Spectral gap of a quantum graph with eleven vertices and 19 wires

The wires are AG, AH, BJ, EG, EJ of length 1; AF, DI, GJ of length 2; BC, DE, FH, GI, HK, IK, JK of length 3; AB, CD, CK, EF of length 4. The Hamiltonian is −d²/dx², with ψ continuous and outgoing slopes that add up to zero at each vertex, so λ₁ = 0. Bound the gap λ₂. Does an extra wire raise it or lower it?

Bounds are rounded outwards (lower ones down, upper ones up). Percentages and ratios come from the printed bounds.

No single cut disconnects the graph, so rearrangement compares it with a ring of the same length 48: λ₂ ≥ π²/576 ≥ 0.0171.

From above, take ψ linear on each wire, with A = 7, B = −1, C = −10, D = −7, E = 2, F = 11, G = 3, H = 8, I = −5, J = 1, K = −3.

wire | ℓ | ∫ψ′² | ∫ψ | ∫ψ²
AB | 4 | 16 | 12 | 172/3
AF | 2 | 8 | 18 | 494/3
AG | 1 | 16 | 5 | 79/3
AH | 1 | 1 | 15/2 | 169/3
BC | 3 | 27 | −33/2 | 111
BJ | 1 | 4 | 0 | 1/3
CD | 4 | 9/4 | −34 | 292
CK | 4 | 49/4 | −26 | 556/3
DE | 3 | 27 | −15/2 | 39
DI | 2 | 2 | −12 | 218/3
EF | 4 | 81/4 | 26 | 196
EG | 1 | 1 | 5/2 | 19/3
EJ | 1 | 1 | 3/2 | 7/3
FH | 3 | 3 | 57/2 | 273
GI | 3 | 64/3 | −3 | 19
GJ | 2 | 2 | 4 | 26/3
HK | 3 | 121/3 | 15/2 | 49
IK | 3 | 4/3 | −12 | 49
JK | 3 | 16/3 | −3 | 7
all | 48 | 2533/12 | −3/2 | 4846/3

With its mean removed, λ₂ ≤ (2533/12)/(4846/3 − (−3/2)²/48) = 40528/310135 ≤ 0.1307.

On all such functions, ∫ψ′² − 0.129∫ψ² has the diagonal (2.406, 1.239, 0.3603, 0.6963, 2.196, 0.6963, 2.532, 1.366, 0.8227, 2.532, 0.691) and the off-diagonals −1.0215 for ℓ = 1, −0.543 for ℓ = 2, −0.3978 for ℓ = 3 and −0.336 for ℓ = 4. Of its pivots 2.41, 1.19, 0.228, 0.200, 1.41, 0.440, 0.278, −8.83, 0.290, 2.58, 0.176, one is negative, so these functions' gap exceeds 0.129. The rest of a general ψ vanishes at the vertices, adds its energy without a cross term, and costs at least π²/16. By Cauchy–Schwarz, 1/λ₂ ≤ 1/0.129 + 16/π², so λ₂ ≥ 0.1066. Dividing the wires into equal elements, the same two arguments give:

length | nodes | lower | upper | width/upper | time
1 | 40 | 0.1161 | 0.1176 | 1.3% | 2 ms
1/2 | 88 | 0.11634 | 0.11670 | 0.31% | 5 ms
1/4 | 184 | 0.116394 | 0.116481 | 0.075% | 30 ms
1/8 | 376 | 0.116406 | 0.116428 | 0.019% | 0.1 s

On a wire of length ℓ, a solution of energy k² is fixed by its end values, which allows an exact count. The number of levels below k² is Σ⌊kℓ/π⌋ plus the number of negative Gaussian pivots of the vertex matrix with diagonal Σ cot kℓ and off-diagonals −1/sin kℓ.

Here every kℓ is below π, so only the pivots count.

k | pivots, A to K | count
0.34118 | 7.07, 3.49, 0.634, 0.403, 3.05, 1.01, −4.38, 11.2, 0.873, 7.46, 0.0050 | 1
0.34119 | 7.07, 3.49, 0.634, 0.403, 3.05, 1.00, −4.41, 11.2, 0.872, 7.46, −0.00042 | 2

The count alone gives 0.1164037 ≤ λ₂ ≤ 0.1164107, and its lower bound is 6.8 times the first one. The elements' best lower bound is sharper, so in all 0.116406 ≤ λ₂ ≤ 0.1164107.

An extra wire adds both a connection and some length. The same count is repeated for four of the 55 pairs of vertices, starting where the trial ψ differs most.

added | ℓ | trial ψ at its vertices | new λ₂ ≥ | new λ₂ ≤ | change of midpoint
CF | 1 | −10, 11 | 0.17645 | 0.17646 | +52%
CF | 3 | −10, 11 | 0.15774 | 0.15775 | +36%
CF | 8 | −10, 11 | 0.10890 | 0.10891 | −6.4%
HK | 1 | 8, −3 | 0.13557 | 0.13558 | +16%
HK | 3 | 8, −3 | 0.12512 | 0.12513 | +7.5%
HK | 8 | 8, −3 | 0.10120 | 0.10121 | −13%
HJ | 1 | 8, 1 | 0.12251 | 0.12252 | +5.2%
HJ | 3 | 8, 1 | 0.11696 | 0.11697 | +0.48%
HJ | 8 | 8, 1 | 0.099124 | 0.099125 | −15%
DK | 1 | −7, −3 | 0.11712 | 0.11713 | +0.62%
DK | 3 | −7, −3 | 0.11315 | 0.11316 | −2.8%
DK | 8 | −7, −3 | 0.092618 | 0.092619 | −20%

Among these, the largest rise is 52%, for CF of length 1, and the largest fall is 20%, for DK of length 8.